An exciton in a polarizable monolayer

The Rytova–Keldysh attraction with screening length r₀ = 0.5 is v = ∫₀^∞ e^(−t) dt/√(r² + 0.25t²). In excitonic units the relative motion in the continuum plane has H = −½∇² + V, with V = −v. Enclose E, the lowest level with angular momentum m = 1.

Bounds are rounded outwards (lower ones down, upper ones up), and coefficients so as to lower each tangent and raise the parabola. Gaps and percentages come from the printed numbers.

On radial functions, with measure r dr, H = −½(d²/dr² + (1/r)d/dr) + 0.5/r² + V. Near 0, v ≈ 2 ln(0.5615/r) + 4r, and far out v ≈ 1/r − 0.25/r³. Since V ≥ −1/r, the Coulomb level with no nodes, n = 3/2, gives E ≥ −1²/(2·1.5²) = −2/9. V is convex in 1/r, so it lies above its tangent at r = 2.5, −0.021 − 0.9162/r. Hence E ≥ −0.021 − 0.9162²/(2·1.5²) ≥ −0.2076. V is concave in r², so it lies below the parabola −0.358 + 0.006982r² that touches at r = 4.1. Its frequency is ω = √0.013964, so E ≤ −0.358 + 2ω ≤ −0.1216.

The positive function ψ = r (r + 0.35)^(0.133) exp(−0.63r) has
  Hψ/ψ = V − 0.19845 + 0.375/r + 0.65379/(r + 0.35) + 0.0576555/(r + 0.35)².
Interval arithmetic shows that this exceeds −0.201 everywhere, so by Barta's theorem E does too.
Some values, each from the unrounded v:
r | r·v | V | tangent | parabola | Hψ/ψ
0.1 | 0.379 | −3.79 | −9.18 | −0.358 | 1.49
0.3 | 0.637 | −2.12 | −3.08 | −0.357 | 0.0719
0.8 | 0.846 | −1.06 | −1.17 | −0.354 | −0.175
2 | 0.955 | −0.477 | −0.479 | −0.330 | −0.200
3 | 0.977 | −0.326 | −0.326 | −0.295 | −0.199
5 | 0.991 | −0.198 | −0.204 | −0.183 | −0.197
8 | 0.996 | −0.125 | −0.136 | 0.0888 | −0.197
20 | 0.999 | −0.0500 | −0.0668 | 2.43 | −0.197

Temple's E ≥ ⟨H⟩ − variance/(ρ − ⟨H⟩) needs a floor ρ under all but one level of m = 1. The tangent at r = 6.4, with n = 5/2, gives −0.0018 − 0.9831²/(2·2.5²) ≥ −0.0792. That is used as ρ. The trial φ = r (1 + 0.86r)exp(−0.86r) has Hφ = r (1.4792 − 0.318028r)exp(−0.86r) + Vφ, so ⟨H⟩ ≈ 0.1849 − 0.3799 = −0.1950, the first term being kinetic, with variance 0.00205. Subtracting 0.00205/0.116 gives E ≥ −0.213.

Lehmann's and Ritz's bounds from r (1 + αr)exp(−αr), with a geometric sequence of α chosen afresh in each row. The moments (uncertified) are Ritz's, and the variance is that of the mixture with the highest Temple bound. Gaps are relative to the binding at the best upper bound.
functions | first α | ratio | ⟨r⟩ | ⟨v⟩ | variance | lower | upper | gap/binding | seconds, given the α
1 | 0.86 | – | 3.14 | 0.380 | 0.0020 | −0.213 | −0.195 | 0.091 | 0.01
2 | 0.75 | 2 | 3.35 | 0.368 | 2.4e-4 | −0.1990 | −0.1969 | 0.011 | 0.01
3 | 0.75 | 2 | 3.36 | 0.367 | 3.8e-5 | −0.19731 | −0.19699 | 0.0016 | 0.01
5 | 0.7 | 1.5 | 3.38 | 0.366 | 7.9e-6 | −0.197085 | −0.197022 | 3.2e-4 | 0.02
8 | 0.7 | 1.5 | 3.38 | 0.366 | 1.0e-7 | −0.19702314 | −0.19702241 | 3.7e-6 | 0.03
12 | 0.7 | 1.3 | 3.38 | 0.366 | 1.0e-7 | −0.19702288 | −0.19702259 | 1.5e-6 | 0.04
17 | 0.5 | 1.3 | 3.38 | 0.366 | 5.9e-10 | −0.1970226560 | −0.1970226520 | 2.0e-8 | 0.05

So −0.1970226560 ≤ E ≤ −0.1970226520. Half of the variance comes from r < 0.55 with one function, and from r < 0.086 with 17. Relative to the binding energy, the earlier lower bounds fall short of the best upper one by 13% (Coulomb), 5.4% (tangent) and 2.0% (Barta). With reduced mass 0.2 and mean permittivity 6, the units are 1.59 nm and 151 meV, and the binding is about 29.8 meV.

Some low levels:
m, level | tangent | parabola | lower | upper
0, 1 | −1.012 | −0.407 | −0.76797 | −0.76794
1, 1 | −0.2076 | −0.1216 | −0.19703 | −0.19702
0, 2 | −0.2076 | −0.0551 | −0.15560 | −0.15555
2, 1 | −0.0792 | −0.0551 | −0.07835 | −0.07834
1, 2 | −0.0792 | −0.031 | −0.07475 | −0.07473
0, 3 | −0.0792 | −0.01997 | −0.06442 | −0.06431
So 2p lies at least 0.0414 below 2s, with which 1/r makes it degenerate. The first two s levels' upper bounds give binding energies in the ratio 4.9, against 9 for 1/r.